The head of the 1 ← 0 band of ⁷⁸Se¹⁹F⁺

For the ³Σ⁻ state of ⁷⁸Se¹⁹F⁺, with electron spin ignored, let ρ = r/(1.665 Å) > 0 be the scaled bond length and z = 1 − 1/ρ. At rotational quantum number J, in cm⁻¹,

H_J = 0.3981(−d²/dρ² + J(J + 1)/ρ²) + V, V = 425600z² − 534000z³ − 550000z⁴ − 1874000z⁵ + 22000000z⁶.

The constant B = 0.3981 belongs to the reduced mass 15.274 u. V was fitted to CCSD(T)/def2-TZVPP energies from 1.49 to 1.96 Å (rms error 5 cm⁻¹ about its unrounded minimum) and made to keep a single well outside that range; the rounded numbers define H_J.

Its eigenvalues are E(v, J), v = 0, 1, …. The R branch has lines R(J) = E(1, J + 1) − E(0, J). Find a J at which they stop rising and turn back, and prove it. All claims are about this model, not about experiment.

Bounds, including derived ones, are rounded outwards (lower ones down, upper ones up). Widths come from the rounded bounds, not all of which are printed.

An uncertified grid solution has rotational constants B₀ = 0.396787 and B₁ = 0.394136. With m = J + 1 the lines are then near 814.05 + 0.790923m − 0.002651m², highest at J ≈ 148.2. The centrifugal term −4Dm³, with D = 0.3981²/425600 = 3.72×10⁻⁷, moves this to 133.0, and the grid's own lines peak at J = 128. A proof needs opposite signs for

R(128) − R(127) = E(1, 129) − E(1, 128) − E(0, 128) + E(0, 127),
R(129) − R(128) = E(1, 130) − E(1, 129) − E(0, 129) + E(0, 128).

Upper bounds alone decide neither. Sharp lower bounds up to v = 1 need a rough one on v = 2. Sturm's theorem gives V ≥ 302000(z + 0.004)² − 18 on z < 1. This Kratzer potential has the exact levels 302000·1.004²·(1 − g/n²) − 18, with g = 302000/0.3981 = 758603.366 and n = v + ½ + √(g + (J + ½)²). Hence E(2, 127) ≥ 8054.3 (n = 882.761107), E(2, 128) ≥ 8151.9 (n = 882.906506), E(2, 129) ≥ 8250.2 (n = 883.053017) and E(2, 130) ≥ 8349.2 (n = 883.200639).

At J = 129, the 2 functions ρ^(1000 + k) exp(−980ρ), k = 0, 1, have Ritz values θ = 6958.94, 7727.93, rounded up. The residuals (H − θᵢ)φᵢ of the Ritz vectors have the Gram matrix

G ≈ [231.2, −97.68; −97.68, 891.2].

The distances to 8250.2 are d = 1291, 522.3. Lehmann's lower bounds are the eigenvalues of the matrix form of Temple's formula,

θᵢδᵢⱼ − Gᵢⱼ/√(dᵢdⱼ) ≈ [6958.76, 0.12; 0.12, 7726.22],

namely E(0, 129) ≥ 6958.76 and E(1, 129) ≥ 7726.22.

The table's first two rows take their upper bounds from ρ^1000 to ρ^1001, times exp(−980ρ), and each later row adds one power at either end. Widths of enclosures are relative to 2B = 0.7962, the spacing of lines near the band's origin. Bounds that are not printed are kept to 7 decimals. Lehmann's times leave out optimizing the Kratzer potential and the exponents.

lower bounds | width of E(0, 129) | width of E(1, 129) | R(128) − R(127) | R(129) − R(128) | time
Kratzer | 6880% | 18800% | [−205, 205] | [−205, 205] | 200 ms
Lehmann, 2 functions | 23% | 215% | [−2.0, 2.0] | [−2.0, 2.0] | 20 ms
Lehmann, 4 functions | 0.13% | 205% | [−1.7, 1.7] | [−1.7, 1.7] | 30 ms
Lehmann, 6 functions | 0.013% | 0.22% | [0.0041, 0.0080] | [−0.0031, 0.0007] | 30 ms
Lehmann, 8 functions | 1.3×10⁻⁵% | 0.0088% | [0.00593, 0.00607] | [−0.00131, −0.00114] | 30 ms
Lehmann, 10 functions | 1.3×10⁻⁵% | 0.00011% | [0.0060008, 0.0060027] | [−0.0012206, −0.0012186] | 40 ms

Both signs are first decided with 8 functions. The last row gives

J | E(0, J) | E(1, J + 1) | R(J)
127 | [6761.2878833, 6761.2878834] | [7629.1202007, 7629.1202015] | [867.8323173, 867.8323182]
128 | [6859.7053687, 6859.7053688] | [7727.5436878, 7727.5436887] | [867.838319, 867.838320]
129 | [6958.8413406, 6958.8413407] | [7826.6784401, 7826.6784410] | [867.8370994, 867.8371004]

So the R branch of ⁷⁸Se¹⁹F⁺ turns back at J = 128, about 53.8 cm⁻¹ above the band's origin. The rigid estimate 148.2 is 20 lines too late, and the corrected one, 133.0, is 5 lines too late.

Gaps and ratios use the printed bounds unless stated. Intermediate decimals and uncertified values are each rounded from full precision.